Hydrogen in a hard sphere with an electric field

In atomic units and without spin, H = ½p² − 1/r + 2z in the continuum ball r < 2, with ψ = 0 at its wall. Enclose E, the lowest level with L_z = 2. Levels are counted within that sector.

Bounds are rounded outwards (lower ones and floors down, upper ones up). Gaps come from the printed numbers.

Split off U = 2z, which is at least −4 in the ball. The rest separates, and local energies bound its first levels:
level | orbital | at least | with U = −4
1 | 3d | 3.327 | −0.673
2 | 4f | 5.342 | 1.342
3 | 5g | 7.646 | 3.646
4 | 4d | 9.314 | 5.314

Try f = r²(2 − r)Y(2, 2), where Y(ℓ, m) are normalized spherical harmonics with Condon–Shortley signs.
  zY(2, 2) = r[(√7/7)Y(3, 2)], and ⟨r⟩ = 7/5.
With ⟨½p²⟩ = 9/2 and ⟨1/r⟩ = 3/4, E ≤ 4.5 − 0.75 ≤ 3.750, and the variance is 9.751. Temple's bound E ≥ ⟨H⟩ − variance/(ρ − ⟨H⟩) needs a floor ρ under level 2 but above ⟨H⟩, and 1.342 is too low.

To raise it, replace U by sU − 4(1 − s), so that every level rises with s. A floor ρ for one level then stays valid at larger s. There, each negative root of (H − ρ)v = μ(H − ρ)²v in a basis gives a floor ρ + 1/μ for one of the levels below (Lehmann). With 105 polynomials, and each s chosen beforehand from their Ritz values:
s | floor used | new floors, from level 1 | seconds, given the matrices
0.4 | 5.314 for level 4 | 0.851, 2.912, 5.235 | 0.005
1 | 5.235 for level 3 | 2.869, 5.151 | 0.004
With ρ = 5.151 as the floor for level 2, the single function f gives about 3.7500 − 9.751/1.401, so E ≥ −3.3. Three orthogonal functions, each normalized, do better:
function | row of H | row of H² | coefficient
r²(2 − r)Y(2, 2) | 3.7500, 1.8094, 1.0787 | 23.814, 50.685, 11.495 | 30
r²(2 − r)(r − 7/5)Y(2, 2) | 1.8094, 11.1310, 0.3904 | 50.685, 231.691, 11.784 | −7
r³(2 − r)Y(3, 2) | 1.0787, 0.3904, 6.1875 | 11.495, 11.784, 65.443 | −1
That mixture has ⟨H⟩ ≈ 3107.4021/950 ≈ 3.2709, ⟨H²⟩ ≈ 11038.478/950 ≈ 11.619 and variance 0.920, so 2.78 ≤ E ≤ 3.28.

Lehmann's lower bound is Temple's for the best mixture. Here it and Ritz's upper bound use polynomials in r, x, y and z that vanish at the wall, and Δ ≈ 2.28 is the distance to level 2.
degree | functions | Lehmann from 5.151 | Ritz | gap/Δ | seconds, given the matrices
3 | 1 | −3.3 | 3.8 | 3.1 | 0.004
4 | 3 | 2.78 | 3.04 | 0.11 | 0.006
5 | 6 | 2.850 | 2.889 | 0.017 | 0.005
6 | 10 | 2.8676 | 2.8714 | 0.0017 | 0.003
7 | 15 | 2.86978 | 2.86999 | 9.2e-5 | 0.003
9 | 28 | 2.8699020 | 2.8699049 | 1.3e-6 | 0.004
11 | 45 | 2.8699047468 | 2.8699047521 | 2.3e-9 | 0.004
The first floor, 1.342, is below E itself.

The best function has ⟨z⟩ ≈ −0.436 (f has 0), and its largest weights are 0.8124 on Y(2, 2), 0.1745 on Y(3, 2), 0.0126 on Y(4, 2), 4.4e-4 on Y(5, 2) and 8.6e-6 on Y(6, 2) (uncertified).

Scaling the applied field:
factor | steps in s | level 2's floor before | after | lower | upper
0.1 | 1 | 4.942 | 5.340 | 3.32268 | 3.32269
0.3 | 1 | 4.142 | 5.325 | 3.28430 | 3.28431
0.7 | 2 | 2.542 | 5.250 | 3.09745 | 3.09746
1 | 2 | 1.342 | 5.151 | 2.86990 | 2.86991
1.3 | 4 | 0.142 | 5.012 | 2.57769 | 2.57770